Ground-state phase diagram of the hard-core lattice gas on the star lattice

The infinite star lattice has sites (0,−5), (−5,0), (5,0), (3,1), (1,3), (0,5), repeated with periods (4,4) and (−4,8), with metric R² = x² + xy + y². Each site has an occupation n = 0 or 1, and H = Σ V nᵢnⱼ − Σ μ nᵢ, counting each pair once, with couplings labelled by symmetry class. No two particles may form a pair of class 1 or 2.

class | R² | example | pairs per site
1 | 3 | (5,0) to (3,1) | 1
2 | 4 | (3,1) to (1,3) | 1/2
3 | 13 | (5,0) to (1,3) | 2
5 | 27 | (7,0) to (1,3) | 1

Bound the ground-state energy per site, E₀, for all real V₃, V₅ and μ.

With spatial averages θ = ⟨n⟩ and P = ⟨nᵢnⱼ⟩, the energy per site is E = −μθ + 2V₃P₃ + V₅P₅. An inequality that holds in every state of a small cluster can be averaged over all the cluster's symmetry images. That makes it a linear constraint on these moments in any configuration, periodic or not. Below, a, b, c, … are the values on a cluster's sites, in order, and brackets give the classes of their pairs.

On the triangle a (4,−1), b (5,0), c (1,3) [ab excluded; ac, bc in class 3], the integer N = a+b−c has ⟨N⟩ = θ and ⟨N²⟩ = 3θ − 4P₃, so N(N−1) ≥ 0 gives L₁ = θ − 2P₃ ≥ 0.
On the triangle a (7,0), b (3,1), c (1,3) [bc excluded; ab in 3; ac in 5], (b+c−a)(b+c−a−1) ≥ 0 gives L₂ = θ − P₃ − P₅ ≥ 0.
On a (4,−1), b (5,0), c (3,1), d (1,3) [ab, ac, bc, cd excluded; ad, bd in 3], N = a+b+c+d has ⟨N⟩ = 4θ and ⟨N²⟩ = 4θ + 4P₃, so (N−1)(N−2) ≥ 0 gives L₃ = 1 − 4θ + 2P₃ ≥ 0.
On a (4,−1), b (5,0), c (7,0), d (3,1), e (1,3) [ab, ad, bc, bd, de excluded; ac, ae, be, cd in 3; ce in 5], N = a+b+c+d+e has ⟨N⟩ = 5θ and ⟨N²⟩ = 5θ + 8P₃ + 2P₅, so (N−1)(N−2) ≥ 0 gives L₄ = 1 − 5θ + 4P₃ + P₅ ≥ 0.
On a (4,−3), b (4,−1), c (5,0), d (7,0), e (3,1), f (1,3) [ab, bc, be, cd, ce, ef excluded; ac, ae, bd, bf, cf, de in 3; ad, af, df in 5], N = a+b+c+d+e+f has ⟨N⟩ = 6θ and ⟨N²⟩ = 6θ + 12P₃ + 6P₅, so (N−1)(N−2) ≥ 0 gives L₅ = 1 − 6θ + 6P₃ + 3P₅ ≥ 0.

These, with the obvious P₃ ≥ 0 and P₅ ≥ 0, enclose a polytope with 6 vertices. As E is linear, its least value at a vertex bounds E₀ from below.

vertex | k with Lₖ = 0 | θ | P₃ | P₅ | E
I | 1, 3, 4, 5 | 1/3 | 1/6 | 0 | (V₃ − μ)/3
II | 5 | 1/6 | 0 | 0 | −μ/6
III | 1, 2 | 0 | 0 | 0 | 0
IV | 1, 2, 3 | 1/3 | 1/6 | 1/6 | (2V₃ + V₅ − 2μ)/6
V | 4, 5 | 2/9 | 0 | 1/9 | (V₅ − 2μ)/9
VI | 2, 3, 4 | 1/4 | 0 | 1/4 | (V₅ − μ)/4

Periodic structures realize these:
I: particles only where x + y ≡ 1 mod 4 (6-site cell).
II: particles only where x − y ≡ 2 mod 6 (6-site cell).
III: the empty lattice.
IV: particles only where 5x + y ≡ 1, 4, 8, 17 mod 24 (12-site cell).
V: particles only where y ≡ 1 mod 6 (18-site cell).
VI: particles only at (−1,−3), (4,−3), (7,0), (−4,3), (1,3), (1,8), with periods (8,8), (−8,16) (24-site cell).

As all 6 are realized, the bound is always exact. A realized vertex is a ground state wherever no adjacent vertex (in brackets) is lower:
I: μ ≥ 2V₃ (II), μ ≥ V₃ (III), V₅ ≥ 0 (IV), V₅ + μ ≥ 3V₃ (V), 3V₅ + μ ≥ 4V₃ (VI).
II: 2V₃ ≥ μ (I), μ ≥ 0 (III), 2V₅ ≥ μ (V).
III: V₃ ≥ μ (I), μ ≤ 0 (II), 2V₃ + V₅ ≥ 2μ (IV), V₅ ≥ μ (VI).
IV: V₅ ≤ 0 (I), 2μ ≥ 2V₃ + V₅ (III), V₅ + μ ≥ 4V₃ (VI).
V: 3V₃ ≥ V₅ + μ (I), μ ≥ 2V₅ (II), 5V₅ ≥ μ (VI).
VI: 4V₃ ≥ 3V₅ + μ (I), μ ≥ V₅ (III), 4V₃ ≥ V₅ + μ (IV), μ ≥ 5V₅ (V).

The last table starts from the box in which each moment has its own range, and admits the Lₖ by cluster size. It counts the region's vertices and those that a structure realizes. The searches whose results were kept took 0.01 s, with candidate clusters and inequalities already listed.

inequalities | vertices | realized | relative volume
none | 8 | 1 | 409
up to 3 sites | 5 | 1 | 51.2
up to 4 sites | 5 | 4 | 1.18
up to 5 sites | 5 | 4 | 1.04
up to 6 sites | 6 | 6 | 1.00